Γ₈⊗(e + t₂) Jahn–Teller model: which of two sectors lies lower

An electronic quartet is coupled to five degenerate vibrations aᵢ through Hermitian 4×4 matrices with ΓᵢΓₖ + ΓₖΓᵢ = 2δᵢₖ. Their number of quanta, N = Σaᵢ†aᵢ, has no cut-off, and in units of one quantum
H = N + ΣᵢΓᵢ(aᵢ + aᵢ†).
E₁ is the lowest energy among the states that H connects to a state with no quanta, and E₂ the same for a state of one quantum that ΣΓᵢaᵢ annihilates. Enclose E₂ − E₁.

Bounds, which may include a small safety margin, are rounded outwards (lower ones down, upper ones up), and pivots are rounded down. Gaps come from the printed numbers.

First sector. With A = ΣΓᵢaᵢ, anticommutation gives AA† + A†A = 2N + 5. So repeated A† generates a chain from N = 0, along which A†A takes the values 0, 5, 2, 7, 4, …. In this chain d(n) = ⟨n|H|n⟩ and β(n) = ⟨n−1|H|n⟩², counting sites from 0.
d(2j) = 2j, β(2j) = 2j.
d(2j+1) = 2j + 1, β(2j+1) = 2j+5.
Thus d = 0, 1, 2, 3, 4, 5, 6, 7, … and β = 0, 5, 2, 7, 4, 9, 6, 11, ….

Second sector. The other chain is built likewise from N = 1, along which A†A takes the values 0, 7, 2, 9, 4, ….
d(2j) = 2j + 1, β(2j) = 2j.
d(2j+1) = 2j + 2, β(2j+1) = 2j+7.
Thus d = 1, 2, 3, 4, 5, 6, 7, 8, … and β = 0, 7, 2, 9, 4, 11, 6, 13, ….

In the first sector, ψ = (20, −19, 10, −6, 2) has Σψ² = 901 and Σdψ² = 361 + 200 + 108 + 16 = 685, and the links subtract 2(380√5 + 190√2 + 60√7 + 12√4) ≥ 2602.3, so ⟨H⟩ ≤ (685 − 2602.3)/901 ≤ −2.127. For any weight q > 0, a link can lower the energy by at most qψ(n)² + (β/q)ψ(n−1)², by a completed square. So H ≥ diag R, with R(n) = d(n) − q(n) − β(n+1)/q(n+1) and q(0) = 0. In the second sector, q(2j) = 0.5(2j) and q(2j+1) = 0.5(2j+7) give
R(2j) = 2j + 1 − 0.5(2j) − 2 = j − 1,
R(2j+1) = 2j + 2 − 0.5(2j+7) − 2 = j − 3.5.
Beyond site 5, R(n) ≥ R(7) = −0.5 ≥ x = −1.534, so there the pivots of H − x, eliminated inwards by p(n) = d(n) − x − β(n+1)/p(n+1), are at least q(n). From q(6) = 3, rounding down:
p(5): 7.534 − 6/3 → 5.534
p(4): 6.534 − 11/5.534 → 4.546
p(3): 5.534 − 4/4.546 → 4.654
p(2): 4.534 − 9/4.654 → 2.6
p(1): 3.534 − 2/2.6 → 2.764
p(0): 2.534 − 7/2.764 → 0.001
All are positive, so E₂ ≥ −1.534 > −2.127 ≥ E₁.

Conversely, for E₂, ψ = (50, −48, 26, −16, 6, −3) has Σψ² = 5781 and Σdψ² = 2500 + 4608 + 2028 + 1024 + 180 + 54 = 10394, and the links subtract 2(2400√7 + 1248√2 + 416√9 + 96√4 + 18√11) ≥ 19228.8, so ⟨H⟩ ≤ (10394 − 19228.8)/5781 ≤ −1.528. For E₁, q(2j) = 0.8(2j) and q(2j+1) = 0.625(2j+5) give
R(2j) = 2j − 0.8(2j) − 1.6 = 0.4j − 1.6,
R(2j+1) = 2j + 1 − 0.625(2j+5) − 1.25 = 0.75j − 3.375.
Beyond site 4, R(n) ≥ R(5) = −1.875 ≥ x = −2.14, and from q(5) = 5.625:
p(4): 6.14 − 9/5.625 → 4.54
p(3): 5.14 − 4/4.54 → 4.258
p(2): 4.14 − 7/4.258 → 2.496
p(1): 3.14 − 2/2.496 → 2.338
p(0): 2.14 − 5/2.338 → 0.001
Hence 0.593 ≤ E₂ − E₁ ≤ −1.528 + 2.14 = 0.612.

With more digits, and the two gaps' sum relative to the splitting of about 0.607:
last site kept | E₁ | E₂ | both gaps/splitting | decided | time
1 | [−2.63, −1.79] | [−2.50, −1.19] | 3.5 | no | 4 ms
2 | [−2.63, −1.99] | [−2.50, −1.38] | 2.9 | no | 5 ms
4 | [−2.140, −2.128] | [−1.534, −1.520] | 0.043 | yes | 5 ms
6 | [−2.13769, −2.13733] | [−1.53026, −1.52984] | 0.0013 | yes | 6 ms
8 | [−2.1376148, −2.1376086] | [−1.5301263, −1.5301190] | 2.2e-5 | yes | 7 ms
So 0.607482 ≤ E₂ − E₁ ≤ 0.607496 from the last row, against 1 without the coupling. The last row's upper states have ⟨N⟩ ≈ 0.827, against ⟨N⟩ ≈ 1.81 (uncertified).

With the couplings scaled by λ:
λ | E₂ − E₁
0.25 | [0.919, 0.920]
0.5 | [0.807, 0.808]
0.75 | [0.704, 0.705]
1 | [0.607, 0.608]
1.25 | [0.517, 0.518]
1.5 | [0.435, 0.436]
2 | [0.299, 0.300]